A wire network of nine cells at flux 1/8 per square

· 1 2 · ·
3 4 4 5 6
7 7 8 9 ·

Equal digits mark the unit squares of one cell, and thin wires follow the cells' outlines. With f = 1/8 flux quanta per square, bound the lowest eigenvalue λ of (−i d/ds − a)², where a is the vector potential along a wire and junctions are Kirchhoff. In a superconductor, λ sets the Little–Parks shift of Tc.

Bounds are rounded outwards (lower ones down, upper ones up). Percentages come from the printed bounds.

From the picture's lower left corner, the junctions are at A(2, 3), B(1, 2), C(2, 2), D(3, 2), E(4, 2), F(0, 1), G(1, 1), H(2, 1), I(3, 1), J(4, 1), K(2, 0), L(3, 0). A ring of length P whose flux is δ from an integer costs at least (2πδ/P)². Share out each wire's kinetic energy among rings:

cells enclosed | wires | P | flux | level | share | share×level ≥
1 | AB AC BC | 4 | 1/8 | π²/256 | 1/3 | 0.0128
2 | AC AD CD | 4 | 1/8 | π²/256 | 1/3 | 0.0128
3 | BF BG FG | 4 | 1/8 | π²/256 | 1/3 | 0.0128
6 | EJ EJ′ | 4 | 1/8 | π²/256 | 1/2 | 0.0192
9 | IJ IL JL | 4 | 1/8 | π²/256 | 1/2 | 0.0192
1, 2 | AB AD BC CD | 6 | 1/4 | π²/144 | 1/2 | 0.0342
3, 7 | BF BG FK GH HK | 8 | 3/8 | 9π²/1024 | 1/3 | 0.0289
5, 6 | DE DI EJ′ IJ | 6 | 1/4 | π²/144 | 1/3 | 0.0228
5, 9 | DE DI EJ IL JL | 6 | 1/4 | π²/144 | 1/6 | 0.0114
7, 8 | FG FK GH HI IL KL | 8 | 3/8 | 9π²/1024 | 1/3 | 0.0289
1, 4, 5 | AB AC BG CD DE EJ GH HI IJ | 10 | 1/2 | π²/100 | 1/6 | 0.0164
2, 3, 4 | AC AD BC BF DI FG GH HI | 10 | 1/2 | π²/100 | 1/6 | 0.0164
5, 8, 9 | DE DI EJ HI HK JL KL | 8 | 3/8 | 9π²/1024 | 1/6 | 0.0144
5, 6, 8, 9 | DE DI EJ′ HI HK JL KL | 10 | 1/2 | π²/100 | 1/6 | 0.0164

No wire's shares may exceed 1 in all, and each wire collects share×level from every ring through it. The phase θ is for later.

wire | cells beside it | ℓ | θ = 2πf∫x dy | share used | cost per probability
AB | 1 | 2 | −π/4 | 1 | 0.0128 + 0.0342 + 0.0164 = 0.0634
AC | 1, 2 | 1 | −π/2 | 1 | 0.0128 + 0.0128 + 0.0164 + 0.0164 = 0.0584
AD | 2 | 2 | −3π/4 | 1 | 0.0128 + 0.0342 + 0.0164 = 0.0634
BC | 1, 4 | 1 | 0 | 1 | 0.0128 + 0.0342 + 0.0164 = 0.0634
BF | 3 | 2 | 0 | 5/6 | 0.0128 + 0.0289 + 0.0164 = 0.0581
BG | 3, 4 | 1 | −π/4 | 5/6 | 0.0128 + 0.0289 + 0.0164 = 0.0581
CD | 2, 4 | 1 | 0 | 1 | 0.0128 + 0.0342 + 0.0164 = 0.0634
DE | 5 | 1 | 0 | 1 | 0.0228 + 0.0114 + 0.0164 + 0.0144 + 0.0164 = 0.0814
DI | 4, 5 | 1 | −3π/4 | 1 | 0.0228 + 0.0114 + 0.0164 + 0.0144 + 0.0164 = 0.0814
EJ | 5, 6 | 1 | −π | 1 | 0.0192 + 0.0114 + 0.0164 + 0.0144 = 0.0614
EJ′ | 6 | 3 | −5π/4 | 1 | 0.0192 + 0.0228 + 0.0164 = 0.0584
FG | 3, 7 | 1 | 0 | 5/6 | 0.0128 + 0.0289 + 0.0164 = 0.0581
FK | 7 | 3 | 0 | 2/3 | 0.0289 + 0.0289 = 0.0578
GH | 4, 7 | 1 | 0 | 1 | 0.0289 + 0.0289 + 0.0164 + 0.0164 = 0.0906
HI | 4, 8 | 1 | 0 | 1 | 0.0289 + 0.0164 + 0.0164 + 0.0144 + 0.0164 = 0.0925
HK | 7, 8 | 1 | −π/2 | 2/3 | 0.0289 + 0.0144 + 0.0164 = 0.0597
IJ | 5, 9 | 1 | 0 | 1 | 0.0192 + 0.0228 + 0.0164 = 0.0584
IL | 8, 9 | 1 | −3π/4 | 1 | 0.0192 + 0.0114 + 0.0289 = 0.0595
JL | 9 | 2 | −π | 1 | 0.0192 + 0.0114 + 0.0144 + 0.0164 = 0.0614
KL | 8 | 1 | 0 | 2/3 | 0.0289 + 0.0144 + 0.0164 = 0.0597

The cheapest wire bounds the whole, so λ ≥ 0.0578, set by FK. From above, London's trial state has constant modulus. If its phase winds (0, 0, 0, 1, 0, 0, 0, 0, 0) times around the cells, its loop currents 2πj obey Kirchhoff's equations, with lengths as resistances and winding − flux as the source:

4j₁ − j₂ − j₄ = −1/8
−j₁ + 4j₂ − j₄ = −1/8
4j₃ − j₄ − j₇ = −1/8
−j₁ − j₂ − j₃ + 6j₄ − j₅ − j₇ − j₈ = 1 − 1/4
−j₄ + 4j₅ − j₆ − j₉ = −1/8
−j₅ + 4j₆ = −1/8
−j₃ − j₄ + 6j₇ − j₈ = −1/4
−j₄ − j₇ + 4j₈ − j₉ = −1/8
−j₅ − j₈ + 4j₉ = −1/8

Thus j ≈ (−0.0054, −0.0054, −0.0113, 0.1088, −0.0241, −0.0373, −0.0291, −0.0220, −0.0428), and Σj×(right side) ≈ 0.1074. Times 4π², over the total length 28, this gives λ ≤ 0.1515. The windings (0, 0, 0, 0, 0, 0, 0, 0, 0) give the next-lowest value, 0.1921.

Solving on each wire gives an exact count. The levels below k² number Σ⌊kℓ/π⌋ plus the negative pivots of the Hermitian matrix with diagonal Σ cot kℓ and off-diagonals −Σexp(iθ)/sin kℓ.

Here every kℓ is below π, so only the pivots count.

k | pivots, A to L | count
0.348 | 5.15, 7.43, 4.84, 6.14, 4.69, 4.01, 2.98, 5.38, 7.77, 2.23, 3.69, 0.00083 | 0
0.3481 | 5.15, 7.43, 4.84, 6.13, 4.69, 4.00, 2.98, 5.38, 7.77, 2.22, 3.68, −0.0048 | 1

The count gives 0.121104 ≤ λ ≤ 0.121174. The rings reach 48% of that upper bound, and London's exceeds it by 25%.

The three methods at this and other fields:

flux f | rings' bound, best shares | λ | London's bound | windings
1/12 | 0.0428 | 0.0808 to 0.0809 | 0.0854 | (0, 0, 0, 0, 0, 0, 0, 0, 0)
1/8 | 0.0602 | 0.121104 to 0.121174 | 0.152 | (0, 0, 0, 1, 0, 0, 0, 0, 0)
1/6 | 0.0916 | 0.157 to 0.158 | 0.172 | (0, 0, 0, 1, 0, 0, 0, 0, 0)
1/4 | 0.133 | 0.244 to 0.245 | 0.266 | (0, 0, 0, 1, 0, 0, 1, 0, 0)
1/3 | 0.0978 | 0.265 to 0.266 | 0.387 | (0, 0, 0, 1, 1, 0, 1, 0, 0)
5/12 | 0.0685 | 0.274 to 0.275 | 0.483 | (0, 1, 0, 1, 0, 0, 1, 0, 1)
1/2 | 0.154 | 0.280 to 0.281 | 0.490 | (0, 1, 0, 1, 1, 0, 1, 1, 0)